The second electron miniband of a nonpolar ZnO/MgZnO superlattice with seven layers in 6.6 nm

At zero in-plane momentum, an electron's envelope u(z) has H = −(d/dz) p (d/dz) + V, with p = (38.1/m) meV nm² for a relative mass m. These model layers repeat without end:

layer | material | d (nm) | V (meV) | m
1 | Mg0.3Zn0.7O | 1 | 420 | 0.3
2 | ZnO | 1 | 0 | 0.24
3 | Mg0.3Zn0.7O | 0.8 | 420 | 0.3
4 | ZnO | 1.2 | 0 | 0.24
5 | Mg0.1Zn0.9O | 0.8 | 140 | 0.26
6 | Mg0.3Zn0.7O | 0.8 | 420 | 0.3
7 | ZnO | 1 | 0 | 0.24

Enclose miniband 2 for all Bloch vectors, in meV.

All bounds are rounded outwards (lower ones down, upper ones up). Widths, gaps and percentages come from the printed bounds.

A free (Neumann) cut lets u jump, so it can only lower the levels. A hard (Dirichlet) one forces u = 0, and can only raise them. Neither leaves any dependence on the Bloch vector. Cutting all seven interfaces leaves boxes with levels V + p(jπ/d)², from j = 0 if free and j = 1 if hard. Here p ≈ 127.00, 158.75, 127.00, 158.75, 146.54, 127.00, 158.75 and pπ²/d² ≈ 1253.4, 1566.8, 1958.5, 1088.1, 2259.8, 1958.5, 1566.8. Rounded outwards, the free levels start 0, 0, 0 and the hard ones 1089, 1567, 1567.

Cutting through the middles of layers 1, 3 and 6 leaves three wells.

between layers | lowest free levels ≥ | lowest hard levels ≤
1 and 3 | 175.8, 748.6 | 430.7, 1751.3
3 and 6 | 130.1, 442.1 | 233.3, 837.3
6 and 1 | 175.8, 748.6 | 430.7, 1751.3

Sorted, these put miniband 2 in [175.8, 430.7] and miniband 3 above 175.8, which doesn't separate them.

Each level is certified by a count. A layer's solution with end values u and w gives ⟨H − E⟩ = a(u² + w²) − 2buw, where q = √(|E − V|/p), a = pq cot qd and b = pq/sin qd (hyperbolic if E < V). Adding these forms gives an exact Schur complement, a cyclic matrix in which neighbouring interfaces couple by −b (the last by +b if u is antiperiodic). So the levels below E number Σ ⌊qd/π⌋, over layers with E > V, plus that matrix's negative pivots (Wittrick–Williams).

By Floquet theory the bottom of miniband 2 is the second antiperiodic level. At E = 213.8, with p and q unrounded in the later columns:

layer | E − V | q | qd | a | b
1 | −206.2 | 1.2742 | 1.274 | 189.283 | 98.188
2 | 213.8 | 1.1605 | 1.161 | 80.136 | 200.904
3 | −206.2 | 1.2742 | 1.019 | 210.269 | 134.260
4 | 213.8 | 1.1605 | 1.393 | 33.180 | 187.194
5 | 73.8 | 0.7097 | 0.568 | 163.057 | 193.396
6 | −206.2 | 1.2742 | 1.019 | 210.269 | 134.260
7 | 213.8 | 1.1605 | 1.161 | 80.136 | 200.904

From the interface before layer 1, the diagonal is 269.419, 269.419, 290.405, 243.449, 196.237, 373.326, 290.405 and the corner entry 200.904. These rounded entries have pivots 269, 234, 118, 90.2, −192, 568, 0.081, of the same signs as the exact ones, so the count is 0 + 1 = 1 and the bottom is above 213.8.

The top of miniband 2 is the second periodic level. At E = 258.2:

layer | E − V | q | qd | a | b
1 | −161.8 | 1.1287 | 1.129 | 176.846 | 103.565
2 | 258.2 | 1.2753 | 1.275 | 61.624 | 211.629
3 | −161.8 | 1.1287 | 0.903 | 199.720 | 139.066
4 | 258.2 | 1.2753 | 1.530 | 8.185 | 202.623
5 | 118.2 | 0.8981 | 0.718 | 150.512 | 199.937
6 | −161.8 | 1.1287 | 0.903 | 199.720 | 139.066
7 | 258.2 | 1.2753 | 1.275 | 61.624 | 211.629

From the interface before layer 1, the diagonal is 238.470, 238.470, 261.344, 207.905, 158.697, 350.232, 261.344 and the corner entry −211.629. These rounded entries have pivots 238, 193, 29.9, −439, 252, 192, −0.086, of the same signs as the exact ones, so the count is 0 + 2 = 2 and the top is below 258.2.

Bisecting on the same count gives the levels for each choice of cut:

cut at | bottom ≥ | top ≤ | excess over the last row's width | time
every interface | 0 | 1567 | 3431% | –
every barrier | 175.8 | 430.7 | 474% | 0.2 s
middle of layer 1 only | 212.9 | 298.9 | 94% | 52 ms on average
middle of layer 2 only | 205.0 | 269.8 | 46% | –
middle of layer 3 only | 192.3 | 258.3 | 49% | –
middle of layer 4 only | 173 | 301 | 188% | –
middle of layer 5 only | 208.9 | 274.9 | 49% | –
middle of layer 6 only | 196.1 | 262.8 | 50% | –
middle of layer 7 only | 210.3 | 282.5 | 63% | –
no cut | 213.81 | 258.19 | – | 47 ms

The free cut in layer 3 loses about 22 at the bottom. Adding γu² just after it and subtracting γu² just before it changes nothing in the uncut crystal, but makes the bound 210.12 at γ = −95, 213.81 at γ = −190 and 208.52 at γ = −380 meV nm. These γ are chosen from the uncut crystal's edge state, as about half, once and twice its p(du/dz)/u ≈ −190 there.

With no cut, the bottom is also at most 213.82 and the top at least 258.18, so the width lies in [44.36, 44.38]. Miniband 1 ends in [158.46, 158.47], so the gap below lies in [55.34, 55.36]. Miniband 3 starts in [300.59, 300.60], so the gap above lies in [42.40, 42.42].